The lowest band of a two-dimensional electron in a reversing magnetic field

H = −∂²/∂x² + (−i∂/∂y − A(x))² acts in the continuum plane. The field B = A′ is 1 for x < 0, 0 for 0 < x < 0.5, −0.5 for 0.5 < x < 2.5 and 1 for x > 2.5, and A(0) = 0. Enclose E, the bottom of the spectrum.

Bounds are rounded outwards (lower ones down, upper ones up), and the least values of G and the parabolas' minima are rounded down. Gaps come from the printed numbers.

Here A = x, 0, −½x + 0.25 and x − 3.5 in turn. For ψ = e^(iky)f(x), the potential for f is (A − k)², with lowest level E(k). The commutator of the two velocities gives H ≥ B ≥ −0.5. Keeping some kinetic energy, H ≥ −0.8775∂²/∂x² + 0.35B, a potential with steps 0.35, 0, −0.175 and 0.35 whose spectrum starts above 0.137.

From above, take f = 10 + 3x − x² on −2 < x < 5, and 0 elsewhere.
x | ∫f² | ∫f′² | ∫Af² | ∫A²f²
−2 to 0 | 1216/15 | 158/3 | −676/15 | 4048/105
0 to 0.5 | 13669/240 | 19/6 | 0 | 0
0.5 to 2.5 | 34103/120 | 8/3 | −34103/240 | 78691/840
2.5 to 5 | 6625/48 | 335/6 | −14875/384 | 32125/672
The best k is ⟨A⟩ ≈ −0.4032, with energy 0.2041 + 0.3214 − 0.1626, so E ≤ 0.363.

At k = −0.4, for any continuous F, expanding ∫(f′ + Ff)² ≥ 0 bounds E(k) by the least of G = F′ − F² + (A + 0.4)².
x | F | G | least
below −1 | −0.14 + 0.8x | 0.9404 + 1.024x + 0.36x² | 0.212
−1 to −0.5 | −0.18 + 0.76x | 0.8876 + 1.0736x + 0.4224x² | 0.236
−0.5 to 0 | −0.3 + 0.52x | 0.59 + 1.112x + 0.7296x² | 0.216
0 to 0.5 | −0.3 + 0.16x | 0.23 + 0.096x − 0.0256x² | 0.230
0.5 to 1 | −0.34 + 0.24x | 0.5469 − 0.4868x + 0.1924x² | 0.252
1 to 1.5 | −0.34 + 0.24x | 0.5469 − 0.4868x + 0.1924x² | 0.238
1.5 to 2 | −0.34 + 0.24x | 0.5469 − 0.4868x + 0.1924x² | 0.249
2 to 2.5 | −0.1 + 0.12x | 0.5325 − 0.626x + 0.2356x² | 0.222
2.5 to 3 | −0.7 + 0.36x | 9.48 − 5.696x + 0.8704x² | 0.225
3 to 3.5 | −0.94 + 0.44x | 9.1664 − 5.3728x + 0.8064x² | 0.217
above 3.5 | −2.55 + 0.9x | 4.0075 − 1.61x + 0.19x² | 0.596
So E(−0.4) ≥ 0.212, against an uncertified estimate of 0.316.

Outside −3.5 ≤ k ≤ 2.5, |A − k| ≥ 2.5 for 0 ≤ x ≤ 2.5. Any zero of A − k then has 2.5 magnetic lengths of uniform field on each side. Cut out with Neumann ends, that oscillator starts above 0.98|B|, and the potential is higher everywhere else, so E(k) ≥ 0.98. In between, E(k) − k² is a minimum of functions linear in k, so it's concave and lies above its chords. Fine step potentials bound E(k) at each node:
k | E(k) ≥ | parabola below E back to the last node (rounded) | its minimum
−3.5 | 0.999 | – | –
−2.6 | 0.999 | k² + 6.1000k + 10.0990 | 0.796 at −3.05
−1.7 | 0.984 | k² + 4.28333k + 5.37567 | 0.788 at −2.14
−0.7 | 0.376 | k² + 1.7920k + 1.1404 | 0.337 at −0.90
−0.46 | 0.317 | k² + 0.9142k + 0.5259 | 0.317 at −0.46
−0.4 | 0.316 | k² + 0.8433k + 0.4933 | 0.315 at −0.422
0 | 0.459 | k² + 0.7575k + 0.4590 | 0.315 at −0.38
1.1 | 0.996 | k² − 0.6118k + 0.4590 | 0.365 at 0.31
2.5 | 0.999 | k² − 3.5979k + 3.7436 | 0.507 at 1.80
The weakest stretch, −0.46 to −0.4, gives E ≥ 0.315.

Finite elements at k = −0.424 give E ≤ 0.316032. Adding nodes where the bound is weakest, with each E(k) bounded to five places:
nodes | weakest k | lower | gap/max abs(B) | seconds
2 | −0.50 | −8.1 | 8.4 | 0.9
4 | 1.14 | −0.9 | 1.2 | 1
7 | −0.41 | 0.292 | 0.024 | 2
10 | −0.42 | 0.315971 | 6.1e-5 | 3
With 10 nodes, the parabolas stay above the unrounded upper bound outside [−0.46, 0], so any minimizing k lies there.

At k = −0.424, ⟨x⟩ ≈ 1.30, ⟨(A − k)²⟩ ≈ 0.141 and E″ ≈ 1.6, and the regions hold 0.1558, 0.1130, 0.5535 and 0.1777 of the state (uncertified). The band dips at least 0.683 below the bulk Landau level 1.